Bazley's bounds for two particles in a two-dimensional trap, with dipolar repulsion

Two particles in ℝ² have H = ½(p₁² + p₂² + r₁² + r₂²) + V in oscillator units, with V = 8/r³ at distance r. E is the second level with relative angular momentum 3 (as for polarized fermions) and an unexcited centre of mass.

Bounds are rounded outwards (lower ones down, upper ones up). Gaps and other percentages come from the printed numbers.

Write the state as f(r) times the free r³ exp(−r²/4). On f, H = 5 + K + V, and means ⟨…⟩ have the weight r⁷ exp(−r²/2). Here Krᵏ = k rᵏ − k(k + 6) rᵏ⁻², so Kr² = −16 + 2r² and Kr⁴ = −40r² + 4r⁴. ⟨Krᵏ⟩ = 0 and ⟨r⟩ = μ = (35/16)√(π/2) ≈ 2.741625 give ⟨r⁻³⟩ = (1/35)μ, ⟨r⁻¹⟩ = (1/7)μ, ⟨r²⟩ = 8, ⟨r³⟩ = 9μ, ⟨r⁴⟩ = 80, ⟨r⁵⟩ = 99μ, ⟨r⁶⟩ = 960, ⟨r⁷⟩ = 1287μ, ⟨r⁸⟩ = 13440, ⟨r⁹⟩ = 19305μ and ⟨r¹¹⟩ = 328185μ.

K has eigenfunctions f₀ = 1, f₁ = 1 − (1/8)r² and f₂ = 1 − (1/4)r² + (1/80)r⁴, at 0, 2 and 4, and ⟨f₁²⟩ = ⟨1 − (1/4)r² + (1/64)r⁴⟩ = 1 − 2 + 5/4 = 1/4 and ⟨f₂²⟩ = ⟨1 − (1/2)r² + (7/80)r⁴ − (1/160)r⁶ + (1/6400)r⁸⟩ = 1 − 4 + 7 − 6 + 21/10 = 1/10. If P projects on the first n, Schwarz's inequality gives Bazley's V ≥ P(PV⁻¹P)⁻¹P. K plus this smaller operator is an n × n matrix with all other levels untouched, so its levels are lower bounds. V⁻¹ = r³/8 needs
⟨f₀|r³|f₀⟩ = ⟨r³⟩ = 9μ
⟨f₀|r³|f₁⟩ = ⟨r³ − (1/8)r⁵⟩ = 9μ − (99/8)μ = −(27/8)μ
⟨f₁|r³|f₁⟩ = ⟨r³ − (1/4)r⁵ + (1/64)r⁷⟩ = 9μ − (99/4)μ + (1287/64)μ = (279/64)μ
⟨f₀|r³|f₂⟩ = ⟨r³ − (1/4)r⁵ + (1/80)r⁷⟩ = 9μ − (99/4)μ + (1287/80)μ = (27/80)μ
⟨f₁|r³|f₂⟩ = ⟨r³ − (3/8)r⁵ + (7/160)r⁷ − (1/640)r⁹⟩ = 9μ − (297/8)μ + (9009/160)μ − (3861/128)μ = −(1269/640)μ
⟨f₂|r³|f₂⟩ = ⟨r³ − (1/2)r⁵ + (7/80)r⁷ − (1/160)r⁹ + (1/6400)r¹¹⟩ = 9μ − (99/2)μ + (9009/80)μ − (3861/32)μ + (65637/1280)μ = (3501/1280)μ.
Normalized, V⁻¹ ≈ [[3.084, −2.313, 0.3658], [−2.313, 5.976, −4.298], [0.3658, −4.298, 9.373]], which is inverted before rounding.
For n = 2, inverting and adding K gives [[0.457, 0.177], [0.177, 2.236]], with second eigenvalue 1.3465 + √(0.8895² + 0.177²) ≈ 2.253 < 4, so E − 5 ≥ 2.253.
For n = 3, inverting and adding K gives [[0.521, 0.279, 0.108], [0.279, 2.399, 0.172], [0.108, 0.172, 4.181]], with second eigenvalue 2.420 < 6, so E − 5 ≥ 2.420.

From above, ⟨1/r³ − (1/8)/r⟩ = (1/35)μ − (1/56)μ = (3/280)μ and ⟨1/r³ − (1/4)/r + (1/64)r⟩ = (1/35)μ − (1/28)μ + (1/64)μ = (19/2240)μ give the Ritz matrix [[0.627, 0.470], [0.470, 2.744]], with second eigenvalue 1.6855 + √(1.0585² + 0.470²) ≈ 2.844. Here are the bounds on E − 5, with gaps relative to V's shift of this level, about 0.573.
n | lower | upper | gap
2 | 2.253 | 2.844 | 103%
3 | 2.420 | 2.619 | 35%
4 | 2.497 | 2.590 | 16%
8 | 2.5640 | 2.5740 | 1.7%
16 | 2.57204 | 2.57264 | 0.10%
32 | 2.572557 | 2.572573 | 0.0028%
The last step divides the gap by 0.10/0.0028 ≈ 36, and 91% of the rest is the lower bound's, measured from the middle of the final enclosure. Inner projections and Rayleigh–Ritz on 16 powers of r, odd ones included (0.098 s), give 2.572571603 ≤ E − 5 ≤ 2.572571622. Altogether 7.572571603 ≤ E ≤ 7.572571622.